Thermal magnetization of the spin-½ transverse-field Ising antiferromagnet on the square-kagome lattice at T = 8

The infinite square-kagome lattice has sites A to F in each cell (x,y). The bonds are A–B, A–C, A–D, A–F(0,−1), B–C(1,0), B–E, B–F(0,−1), C–D, C–E(−1,0), D–E, D–F, E–F and their translates, where a bare letter means cell 0. Each site has Pauli matrices X, Y, Z, and H is the sum of XᵢXⱼ over bonds and −4 Zᵢ over sites. Bound ⟨Z₁⟩, where spin 1 is on A, in any equilibrium state at temperature T = 8 that has all of H's symmetries.

Bounds are rounded outwards (lower ones down, upper ones up), unless marked "about". Gaps come from the printed numbers.

In equilibrium no local operator a can lower the free energy, which gives the energy–entropy balance ⟨a†[H,a]⟩/T ≥ ⟨a†a⟩ ln(⟨a†a⟩/⟨aa†⟩). The right side is convex, and so at least its tangent (1 + t)⟨a†a⟩ − c⟨aa†⟩ whenever c ≥ eᵗ.

Number the nearby sites 2 = B, 3 = C, 4 = D, 5 = F(0,−1), 6 = C(1,0), 7 = E. Then [H, X₁] = −8iY₁ and [H, Z₁] = −2iY₁X₂ − 2iY₁X₃ − 2iY₁X₄ − 2iY₁X₅, and so on. Symmetry, with complex conjugation, reduces the averages needed below to m₁ = ⟨Z₁⟩, m₂ = ⟨X₁X₂⟩ and m₃ = ⟨X₁X₃⟩. Each inequality is scaled to whole numbers.

For a lower bound:
a = X₂ + iY₂ has ⟨a†a⟩ = 2 − 2m₁, ⟨aa†⟩ = 2 + 2m₁ and ⟨a†[H,a]⟩ = −16 + 16m₁ − 4m₂ − 4m₃, and with t = −1/2, c = 5/8 gives −7 + 17m₁ − 2m₂ − 2m₃ ≥ 0.
The positive operator (1 + X₂X₅)(1 + X₁X₅) gives 1 + m₂ + 2m₃ ≥ 0.
Added with weights 1, 1, these make −6 + 17m₁ − m₂ ≥ 0. As no m exceeds 1 in size, m₁ ≥ 5/17, about 0.294.

For an upper bound:
a = X₂ − iY₂ has ⟨a†a⟩ = 2 + 2m₁, ⟨aa†⟩ = 2 − 2m₁ and ⟨a†[H,a]⟩ = 16 + 16m₁ − 4m₂ − 4m₃, and with t = 1, c = 11/4 gives 7 − 15m₁ − m₂ − m₃ ≥ 0.
The positive operator (1 + X₂X₅)(1 + X₁X₅) gives 1 + m₂ + 2m₃ ≥ 0.
Added with weights 2, 1, these make 15 − 30m₁ − m₂ ≥ 0. As no m exceeds 1 in size, m₁ ≤ 8/15, about 0.533.

Imposing this for every a on k connected sites, at 12 equally spaced t up to ±1.1, with stationarity and positive density matrices on k + 1 sites, is a semidefinite program. Gaps are relative to the last interval's midpoint, 0.452.
k | shapes of k sites | unknown averages | m₁ ≥ | m₁ ≤ | gap | time
1 | 2 | 8 | 0.265 | 0.554 | 64% | 0.1 s
2 | 2 | 55 | 0.405 | 0.478 | 16% | 0.3 s
3 | 6 | 351 | 0.433 | 0.471 | 8.4% | 11 s

At k = 3, the range is [−0.985, 0.984] without the balance inequalities, [0.433, 0.950] with only the negative t, [0.308, 0.471] with only the positive t, and [0.432, 0.476] with four t up to ±0.9. Leaving out stationarity gives [0.424, 0.472]. At other temperatures, with the t spaced to suit, it is [0.122, 0.126] at T = 32, [0.237, 0.249] at T = 16, [0.682, 0.764] at T = 4 and [0.870, 0.951] at T = 2.